H beside a point charge of −0.25 at a separation of 4: a lower bound from the local energy, built term by term

An electron moves around two fixed point charges on the z axis: A, of charge 1, at z = −2, and B, of charge −0.25, at z = 2. Its distances are a from A and b from B. E is the ground-state energy. In atomic units, without the constant Coulomb energy between A and B,
  H = −∇²/2 + V, with V = 1/(4b) − 1/a.
A large variational calculation gives E ≈ −0.438169 (computed), and the continuum starts at 0. The task is to prove a lower bound without a basis set.

Use the prolate spheroidal coordinates λ = (a + b)/4 and μ = (a − b)/4, and let p = λ² − μ², so that λ ≥ 1, −1 ≤ μ ≤ 1 and V = 5μ/(8p) − 3λ/(8p). The lowest state is unique and has no nodes, so it is a function of λ and μ. With Δ = ∇²,
  |∇λ|² = (λ² − 1)/(4p), |∇μ|² = (1 − μ²)/(4p), ∇λ·∇μ = 0, Δλ = λ/(2p), Δμ = −μ/(2p).

The local energy of φ = exp(−S) is
  W = Hφ/φ = V + ΔS/2 − |∇S|²/2.
For any state ψ of this form, integration by parts gives ⟨ψ|H − W|ψ⟩ = ∫|∇ψ − ψ∇φ/φ|²/2 ≥ 0, so E ≥ inf W (Barta's inequality). Here S must be finite inside the region. It may have cusps, but no kink across a surface, which would add a delta function to W. W is concave in the coefficients of S, so optimizing them is a convex problem with one constraint for each configuration, and only a few constraints are active. Adding a multiple of f to S changes W at the rate Δf/2 − ∇S·∇f. It can raise the best bound by at most its coefficient times the sum of these rates, weighted by the active constraints' Lagrange multipliers. Limits are for ε → 0⁺. Where W diverges, the constraint is that its leading coefficient is not negative, and the rates are those of that coefficient. The rates use the printed coefficients. Multipliers and optimized values are only computed. The multipliers add up to 1, apart from those where W diverges, and negligible ones are left out. “Proved” means that W ≥ the bound, with its denominators cleared, was verified rigorously for all configurations by Bernstein subdivision. Proved bounds are rounded down, and the gaps and their percentages come from the bounds and E as printed.

Start with S = αλ + βμ, for which
  W = −α²(λ² − 1)/(8p) − β²(1 − μ²)/(8p) + (2α − 3)λ/(8p) + (5 − 2β)μ/(8p).
With β = 2.07 and α = 1.94, E ≥ −0.471 is proved, which leaves a gap of 0.033 to the computed E.
At the optimum, the active constraints are:
  (1) λ = 1/ε + 1, μ = 0 (far away, in the midplane): W → −α²/8, multiplier 0.58
  (2) λ = 1, μ = −0.79 (between A and B, 0.42 from A): W = −β²/8 + 2500α/3759 + 1975β/3759 − 17375/7518, multiplier 0.42
Constraint (1) lies on λ = 1/ε + 1, where
  W → −α²/8.

Each new term comes from a scan of simple ones, with constants sized from the variational wave function. Every candidate in turn is added, with all the coefficients roughly optimized, and one is picked by how much of the gap it closes, with a penalty for a long Δf. The other candidates shown are sampled afterwards, favouring those that gain, but leaving out any that beat it or nearly tie. Pairs of the candidates shown are tried too, though some may be skipped. A pair is kept only if it looks clearly better than those tried that include the term picked and have no tiny coefficient. The search also tries dropping a term that it added earlier, or changing any constant in it. These tries are reported only when they are adopted.

Round 1. About 40 candidates are tried for a term γf, including these:
  f = ln(λ), Δf = (1/λ² + 1)/(4p).
  f = ln(2 − μ²), Δf = (2(3μ² − 1)/(2 − μ²) + 4(μ⁴ − μ²)/(2 − μ²)²)/(4p).
  f = ln(2 + λ), Δf = (2λ/(2 + λ) − (λ² − 1)/(2 + λ)²)/(4p).
  f = λμ², Δf = (λ − 2λμ²)/(2p).
One more from the sample is left out, because its weighted sum of rates is unreliable.
With all the coefficients optimized again:
  f | rates at (1), (2) | weighted sum | best γ | bound
  ln(λ) | 0, 0.67 | 0.28 | 0.10 | −0.445
  ln(2 − μ²) | 0, −0.34 | −0.14 | −0.016 | −0.468
  ln(2 + λ) | 0, 0.22 | 0.092 | 0.42 | −0.443
  λμ² | 0, 0.65 | 0.27 | no gain (meaning under about 1% of what is left to gain)
Keep ln(2 + λ), so that S = αλ + βμ + γ ln(2 + λ).
With γ = 0.4, β = 2.03 and α = 1.847, E ≥ −0.4427 is proved, which leaves a gap of 0.0045.
At the optimum, the active constraints are:
  (1) λ = 1.53, μ = −0.78 (1.5 from A): multiplier 0.8
  (2) λ = 1, μ = −0.78 (between A and B, 0.44 from A): multiplier 0.2
Constraint (2) lies on λ = 1, where
  W = −β²/8 + (6α + 2γ − 9)/(24(1 − μ²)) + (5 − 2β)μ/(8(1 − μ²)).

Round 2. About 30 candidates are tried for a term δf, including these:
  f = ln(2 + μ²), Δf = (2(1 − 3μ²)/(2 + μ²) + 4(μ⁴ − μ²)/(2 + μ²)²)/(4p).
  f = ln(2 + λ − μ), Δf = (2(λ + μ)/(2 + λ − μ) + (μ² − λ²)/(2 + λ − μ)²)/(4p).
  f = μ²/(5 + λ), Δf = (2(1 − 3μ²)/(5 + λ) − 2λμ²/(5 + λ)² + 2μ²(λ² − 1)/(5 + λ)³)/(4p).
  f = μ³, Δf = 3(μ − 2μ³)/(2p).
  f = μ/λ, Δf = −(μ/λ³ + μ/λ)/(2p).
  f = ln(1.5 − μ), Δf = (2μ/(1.5 − μ) − (1 − μ²)/(1.5 − μ)²)/(4p).
  f = ln(2 + λ² − μ²), Δf = (4(λ² − μ² − λ⁴ + μ⁴)/(2 + λ² − μ²)² − 2(2 − 3λ² − 3μ²)/(2 + λ² − μ²))/(4p).
The rates are left out, because not all their weighted sums are reliable.
With all the coefficients optimized again:
  f | best δ | bound
  ln(2 + μ²) | 0.17 | −0.4393
  ln(2 + λ − μ) | −0.29 | −0.4421
  μ²/(5 + λ) | 0.19 | −0.4402
  μ³ | −0.013 | −0.4401
  μ/λ | 0.0079 | −0.4425
  ln(1.5 − μ) | −0.46 | −0.4385
  ln(2 + λ² − μ²) | −0.026 | −0.4415
Keep ln(1.5 − μ), so that S = αλ + βμ + γ ln(2 + λ) + δ ln(1.5 − μ).
With δ = −0.46, γ = 0.41, β = 1.8462 and α = 1.83314, E ≥ −0.43851 is proved, which leaves a gap of 0.00034.
At the optimum, the active constraints are:
  (1) λ = 1.53, μ = −0.53 (2.0 from A): multiplier 0.69
  (2) λ = 1.53, μ = −1 (on the axis, 1.1 from A): multiplier 0.19
  (3) λ = 1, μ = −0.54 (between A and B, 0.92 from A): multiplier 0.12
  (4) λ = 1, μ = ε − 1 (at A): εW → α/8 + β/8 + γ/24 − δ/20 − 1/2, multiplier 0.68
Constraint (2) lies on μ = −1, where
  W = γλ/(4(2 + λ)(λ² − 1)) − γ/(8(2 + λ)²) + (10β − 4δ − 25)/(40(λ² − 1)) + (2α − 3)λ/(8(λ² − 1)) − (α + γ/(2 + λ))²/8.

Round 3. Try other constants in the term ln(2 + λ), written as ln(k + λ):
  k = 0.3: −0.43957
  k = 1: −0.43838
  k = 5: −0.43872
Keep k = 1, so that S = αλ + βμ + γ ln(1 + λ) + δ ln(1.5 − μ).
With δ = −0.46, γ = 0.195, β = 1.84602 and α = 1.8727, E ≥ −0.43839 is proved, which leaves a gap of 0.00022.
At the optimum, the active constraints are:
  (1) λ = 1.26, μ = −0.54 (1.4 from A): multiplier 0.66
  (2) λ = 1.25, μ = −1 (on the axis, 0.50 from A): multiplier 0.27
  (3) λ = 1/ε + 1, μ = 0 (far away, in the midplane): W → −α²/8, multiplier 0.07

Round 4. About 30 candidates are tried for a term ηf, including these:
  f = ln(5 + λ² − μ²), Δf = (4(λ² − μ² − λ⁴ + μ⁴)/(5 + λ² − μ²)² − 2(2 − 3λ² − 3μ²)/(5 + λ² − μ²))/(4p).
  f = μ²/(5 + λ).
  f = μ³.
  f = λ/(0.5 + λ), Δf = (2 + λ)/((1 + 2λ)³(λ² − μ²)).
  f = 1/λ², Δf = (1/λ² − 3/λ⁴)/(2p).
  f = μ⁵, Δf = 5(2μ³ − 3μ⁵)/(2p).
  f = λ², Δf = (3λ² − 1)/(2p). It makes ε²W → −η²/2 at λ = 1/ε + 1, μ = 0, so η = 0.
With all the coefficients optimized again:
  f | rates at (1), (2), (3) | weighted sum | best η | bound
  ln(5 + λ² − μ²) | −0.037, 0.21, 0 | 0.032 | 0.0015 | −0.438341
  μ²/(5 + λ) | 0.0527, −0.143, 0 | −0.0038 | −0.011 | −0.438357
  μ³ | −0.38, 1.3, 0 | 0.10 | 0.0013 | −0.438267
  λ/(0.5 + λ) | −0.0070, −0.013, 0 | −0.0081 | −0.0054 | −0.438337
  1/λ² | 0.11, 0.24, 0 | 0.14 | 0.00026 | −0.438347
  μ⁵ | −0.29, 2.2, 0 | 0.40 | 0.00028 | −0.438302
Keep μ³, so that S = αλ + βμ + γ ln(1 + λ) + δ ln(1.5 − μ) + ημ³.
With η = 0.0013, δ = −0.5, γ = 0.195, β = 1.82657 and α = 1.8724, E ≥ −0.438272 is proved, which leaves a gap of 0.00010.

In all, S = 1.8724λ + 1.82657μ + 0.195 ln(1 + λ) − 0.5 ln(1.5 − μ) + 0.0013μ³
gives E ≥ −0.438272. The gap is 0.31% of the first one, and 0.024% of the binding energy. Optimized, all the terms give −0.438267, and leaving out one that was added earlier would give:
  without ln(1 + λ): −0.466
  without ln(1.5 − μ): −0.43999